Temple and Schur bounds for Mn₂Cu₂ as a square

Sites 1, 2 are Mn²⁺ (s = 5/2); sites 3, 4 are Cu²⁺ (s = 1/2). H = Σ J Sᵢ·Sⱼ over 4 bonds (model values, cm⁻¹):
J = 40 on 3–4
J = 30 on 1–4, 2–3
J = 3 on 1–2
Bound E(S), the lowest energy of total spin S, and find the ground state's spin.

Bounds are rounded outwards (lower ones down, upper ones up), and the squared elements w and the terms of Schur's sum are rounded up. Errors and differences come from the printed numbers.

With S(…) summing spins, H is H₀ = 30 S₁·S₄ + 30 S₂·S₃ + 3 S(1,4)·S(2,3) plus V = −3 S₁·S₃ − 3 S₂·S₄ + 37 S₃·S₄. If S(1,4) and S(2,3) have spins a and b, H₀ has Kambe's levels ε = 13.5 a(a+1) + 13.5 b(b+1) + 1.5 S(S+1) − 285. Piece by piece,
  −3 S₁·S₃ ≥ −3×(5/2)×(1/2) = −3.75
  −3 S₂·S₄ ≥ −3×(5/2)×(1/2) = −3.75
  37 S₃·S₄ ≥ −37×(1/2)×(1/2 + 1) = −27.75
So V ≥ −3.75 − 3.75 − 27.75 = −35.25.

By Weyl, a sector's nth level is at least its nth ε − 35.25; ρ is this bound for n = 2. Its first Kambe state has ⟨H⟩ = η ≥ E, where each bond of V adds J × projection factors × the dot product of the groups it joins. V's squared elements w to other states follow from 6j symbols, and only nonzero ones are listed. Temple gives E ≥ η − Σw/(ρ − η) if η < ρ. The Schur complement gives E ≥ L if L < ρ and Σ w/(ε − 35.25 − L) ≤ η − L.

S = 1, 4 multiplets: (a, b) = (2, 2) at ε = −120, (2, 3) at −39, (3, 2) at −39, (3, 3) at 42.
  η = −120 − 3×(7/6)×(−1/6)×(−5) − 3×(7/6)×(−1/6)×(−5) + 37×(−1/6)×(−1/6)×(−5) = −4715/36, between −130.9723 and −130.9722, and ρ = −74.25.
  To (2, 3) at −39: w = (−7×3 − 3 − 37)²×7/648 < 40.196
  To (3, 2) at −39: w = (−3 − 7×3 − 37)²×7/648 < 40.196
  To (3, 3) at 42: w = (−3 − 3 − 37)²×35/162 < 399.48
  Temple: E ≥ −130.9723 − 479.872/56.7222 ≥ −139.44.
  Schur: L = −135.11 works, as 40.196/60.86 + 40.196/60.86 + 399.48/141.86 ≤ 0.6605 + 0.6605 + 2.8161 = 4.1371 ≤ 4.1377.

S = 0, 2 multiplets: (a, b) = (2, 2) at ε = −123, (3, 3) at 39.
  η = −123 − 3×(7/6)×(−1/6)×(−6) − 3×(7/6)×(−1/6)×(−6) + 37×(−1/6)×(−1/6)×(−6) = −817/6, between −136.167 and −136.166, and ρ = 3.75.
  To (3, 3) at 39: w = (−3 − 3 − 37)²×35/144 < 449.5
  Temple: E ≥ −136.167 − 449.5/139.916 ≥ −139.38.
  Schur: L = −139.31 works, as 449.5/143.06 ≤ 3.143 ≤ 3.143.

S = 2, 4 multiplets: (a, b) = (2, 2) at ε = −114, (2, 3) at −33, (3, 2) at −33, (3, 3) at 48.
  η = −114 − 3×(7/6)×(−1/6)×(−3) − 3×(7/6)×(−1/6)×(−3) + 37×(−1/6)×(−1/6)×(−3) = −1447/12, between −120.584 and −120.583, and ρ = −68.25.
  To (2, 3) at −33: w = (−7×3 − 3 − 37)²×1/36 < 103.4
  To (3, 2) at −33: w = (−3 − 7×3 − 37)²×1/36 < 103.4
  To (3, 3) at 48: w = (−3 − 3 − 37)²×1/6 < 308.2
  Temple: E ≥ −120.584 − 515/52.333 ≥ −130.43.
  Schur: L = −126.36 works, as 103.4/58.11 + 103.4/58.11 + 308.2/139.11 ≤ 1.78 + 1.78 + 2.216 = 5.776 ≤ 5.776.

S = 3, 4 multiplets: (a, b) = (2, 2) at ε = −105, (2, 3) at −24, (3, 2) at −24, (3, 3) at 57.
  η = −105 + 0 + 0 + 0 = −105, and ρ = −59.25.
  To (2, 3) at −24: w = (−7×3 − 3 − 37)²×1/24 < 155.1
  To (3, 2) at −24: w = (−3 − 7×3 − 37)²×1/24 < 155.1
  To (3, 3) at 57: w = (−3 − 3 − 37)²×5/48 < 192.7
  Temple: E ≥ −105 − 502.9/45.75 ≥ −116.00.
  Schur: L = −112.29 works, as 155.1/53.04 + 155.1/53.04 + 192.7/134.04 ≤ 2.925 + 2.925 + 1.438 = 7.288 ≤ 7.29.

Diagonalization certifies −134.136 ≤ E(1) ≤ −134.135. Errors from that upper end, relative to η − E ≈ −130.9722 + 134.135 = 3.1628, with Schur and Ritz keeping the lowest Kambe states exactly:
  Weyl: ≥ −155.25 (668%)
  Temple: ≥ −139.44 (168%)
  1 state: ≥ −135.11 (31%), ≤ −130.9722 (100%)
  3 states: ≥ −134.69 (18%), ≤ −131.76 (75%)
Second-order perturbation theory, −130.9722 − 40.196/81 − 40.196/81 − 399.48/162 ≈ −134.43, is too low by 9.3% of η − E.

For other spins Weyl gives E(4) ≥ −128.25 from (2, 2), E(5) ≥ −32.25 from (2, 3), E(6) ≥ 66.75 from (3, 3). So S = 0 is lowest, by between −134.136 + 136.166 = 2.03 and −134.135 + 139.31 = 5.175 cm⁻¹.